A particle in a pentomino

· A B C
D E · ·

A to E are unit squares. Bound the lowest eigenvalue λ of the continuum −∇² in the lettered region, with ψ = 0 on its walls. Is the five-point finite-difference eigenvalue a bound here?

Bounds are rounded outwards (lower ones down, upper ones up). Gaps and percentages come from the printed bounds.

Enlarging the region lowers λ, so the enclosing 4×2 box gives λ ≥ π²(1/16 + 1/4) ≥ 3.084. Rounding it into a disc of the same area 5 also lowers it (Faber–Krahn), so λ ≥ 2.4048²π/5 ≥ 3.633. Along a wall-to-wall chord of length ℓ, the kinetic energy is at least π²/ℓ² per unit probability. Summed over the axis-parallel chords through a point, 1/ℓ² is 1/9 + 1/4 = 13/36 in A; 1/4 + 1/4 = 1/2 in E; 1/9 + 1 = 10/9 in B and C; 1/4 + 1 = 5/4 in D. So λ ≥ 13π²/36 ≥ 3.564.

The inscribed 3×1 rectangle ABC gives λ ≤ 10π²/9 ≤ 10.97. A better trial state mixes the normalized ground states of three rectangles, each extended by zero: u₁ on ABC (3×1, level 10.97), u₂ on AE (1×2, level 12.34) and u₃ on DE (2×1, level 12.34). Where they overlap, (∫uᵢuⱼ, ∫∇uᵢ·∇uⱼ) is (0.214, 0.767) for u₁u₂; (0.360, 1.78) for u₂u₃. These are rounded to the safe side, and ψ = 10u₁ + 9u₂ + 6u₃ has ∫ψ² ≥ 294.4 and ∫|∇ψ|² ≤ 2871.08, so λ ≤ 9.753.

Hersch's method gives each shared edge its own number p, and adds p∫ψ² over that edge to the energy on one side and −p∫ψ² on the other, which changes nothing in total. Each square then separates into intervals with these Robin coefficients at their ends (∞ at walls), and λ is at least the lowest square's level. The table gives each interval's two coefficients and its ground state, with rounded constants and coordinates measured within the square, and adds up the exact levels, each rounded down.

square | x ends: ground state | y ends: ground state | level ≥
A | (∞, 1.6): sin(2.20x) | (0, ∞): cos(πy/2) | 4.83 + 2.46 = 7.29
B | (−1.6, 1.7): sinh(1.60(1−x) + 1.7) | (∞, ∞): sin(πy) | −2.55 + 9.86 = 7.31
C | (−1.7, ∞): sinh(1.55(1−x)) | (∞, ∞): sin(πy) | −2.42 + 9.86 = 7.44
D | (∞, −1.7): sinh(1.55x) | (∞, ∞): sin(πy) | −2.42 + 9.86 = 7.44
E | (1.7, ∞): sin(2.22(1−x)) | (∞, 0): sin(πy/2) | 4.94 + 2.46 = 7.40

Hence λ ≥ 7.29, set by A. Subdividing tightens this. Each row below uses the optimal p on its grid for the lower bound, and Rayleigh–Ritz with piecewise biquadratic functions for the upper one. Graded parts grow as 1:3:5:… from both ends.

parts per side | numbers p | functions | lower | upper | gap/upper | time
1 | 4 | 9 | 7.36 | 8.86 | 17% | 5 ms
2 equal | 28 | 57 | 7.88 | 8.72 | 9.6% | 8 ms
4 equal | 136 | 273 | 8.25 | 8.64 | 4.5% | 20 ms
8 equal | 592 | 1185 | 8.44 | 8.61 | 2.0% | 40 ms
8 graded | 592 | 1185 | 8.510 | 8.597 | 1.0% | 40 ms
16 graded | 2464 | 4929 | 8.569 | 8.594 | 0.29% | 0.2 s

The certificate's 7.29 closes 74% of the gap between Faber–Krahn's 3.633 and the upper bound 8.594.

On a box, the five-point Laplacian always underestimates λ. On this region it gives, in floating point:

spacing | inner points | eigenvalue | verdict
1/2 | 9 | 8.392 | too low
1/3 | 28 | 8.715 | too high
1/4 | 57 | 8.753 | too high
1/6 | 145 | 8.731 | too high
1/8 | 273 | 8.703 | too high
1/12 | 649 | 8.667 | too high
1/16 | 1185 | 8.647 | too high
1/24 | 2737 | 8.627 | too high

It errs on both sides, so it is no bound of either kind.